The transverse-field Ising model on an 11-site fragment of the body-centred cubic lattice, at Γ = 2

With Pauli matrices on 11 sites, H = C − Γ Σ Xᵢ and C = Σ J ZᵢZⱼ over 14 bonds:
J = 1 on 1–3, 1–4, 2–3, 2–4, 3–5, 3–6, 5–7, 5–8, 6–7, 6–8, 7–9, 7–10, 9–11, 10–11
Bound the lowest energy E₀.

Bounds are rounded outwards (lower ones down, upper ones up), and the values g(b) are rounded down before they are summed. Errors come from the printed bounds.

C is least, −14, in 2 configurations, such as {1,2,5,6,9,10} down. So −14 − 11×2 = −36 ≤ E₀ ≤ −22, the energy with every X = 1. Give each site half of its bonds' energy, of size at most ½Σ|J|. Xᵢ anticommutes with that, so E₀ ≥ −7×√(2² + 1²) − 2×√(2² + 1.5²) − 2×√(2² + 2²) ≥ −26.310.

No off-diagonal element is positive, so E₀ ≥ min Hψ/ψ over configurations, for any ψ > 0 (Barta). Take ψ = r^(C/2) with r = 0.793. If flipping site i raises C by 2bᵢ, then Hψ/ψ = Σ g(bᵢ) with g(b) = −b/2 − 2×0.793ᵇ, which is at least −2.791 at b = 4, −2.498 at 3, −2.258 at 2, −2.086 at 1, −2 at 0, −2.023 at −1, −2.181 at −2, −2.511 at −3, −3.058 at −4. The worst configuration at each value of C:
C | configurations | down spins of the worst | Hψ/ψ
−14 | 2 | {1,2,5,6,9,10} | 2g(4) + 2g(3) + 7g(2) ≥ −26.384
−10 | 30 | {3,4,7,8} | 2g(4) + 2g(3) + 4g(2) + 2g(0) + g(−2) ≥ −25.791
−8 | 16 | {1,2,5,9,10} | g(3) + 8g(2) + g(0) + g(−3) ≥ −25.073
−6 | 154 | {1,2,5,6} | g(4) + 2g(3) + 4g(2) + g(0) + 3g(−2) ≥ −25.362
−4 | 192 | {3,4,5,7,8} | g(3) + 5g(2) + 3g(0) + g(−2) + g(−3) ≥ −24.48
−2 | 326 | {3,4,8} | g(4) + 4g(2) + 2g(1) + 3g(−2) + g(−4) ≥ −25.596
0 | 608 | {1,2,5} | g(3) + 4g(2) + g(0) + 4g(−2) + g(−3) ≥ −24.765
2 | 326 | {3,4} | g(4) + 3g(2) + 2g(−1) + 4g(−2) + g(−4) ≥ −25.393
4 | 192 | {1,5} | g(3) + g(2) + 3g(0) + 5g(−2) + g(−3) ≥ −24.172
6 | 154 | {1,2,3,5…10} | 2g(2) + 4g(0) + g(−2) + 2g(−3) + 2g(−4) ≥ −25.835
8 | 16 | {5} | g(3) + g(0) + 8g(−2) + g(−3) ≥ −24.457
10 | 30 | {4} | g(2) + 2g(0) + 4g(−2) + 2g(−3) + 2g(−4) ≥ −26.12
14 | 2 | {} | 7g(−2) + 2g(−3) + 2g(−4) ≥ −26.405
So Barta's bound is E₀ ≥ −26.405.

The eigenvector certifies −24.05524 ≤ E₀ ≤ −24.05523. It has mean X ≈ 0.88, and weight ≈ 0.053 on the 2 minima of C. Optimized Barta and Rayleigh bounds, with sizes counted after symmetry, and errors from that upper end relative to the 2.05523 that it gains below −22:
  log ψ ∝ C (1 parameter): −26.385 (113%) and −23.942 (5.5%)
  a weight per bond (4 parameters): −26.190 (104%) and −23.946 (5.3%)
  + ZᵢZⱼ at distance 2 (10 parameters): −24.629 (28%) and −24.040 (0.74%)
  + all ZᵢZⱼ (18 parameters): −24.367 (15%) and −24.0512 (0.20%)
  + any function of each bᵢ (21 parameters): −24.221 (8.1%) and −24.0534 (0.089%)
Minimizing ⟨H⟩ subject only to ⟨O†O⟩ ≥ 0 needs no enumeration. It gives −24.264 (10%; 59 moments) with O spanned by 1 and single Paulis, −24.264 (10%; 95 moments) with bond ZZ too and −24.070 (0.72%; 401 moments, 0.2 s) with all bond strings.

The two simple lower bounds at other fields, each retuned:
Γ | anticommutation ≥ | r | Barta ≥ | E₀ ≤
0.25 | −14.29 | 0.45 | −14.43 | −14.14
1 | −17.98 | 0.6702 | −18.15 | −16.39
3 | −36.06 | 0.8516 | −36.10 | −34.25
10 | −110.97 | 0.9514 | −110.98 | −110.35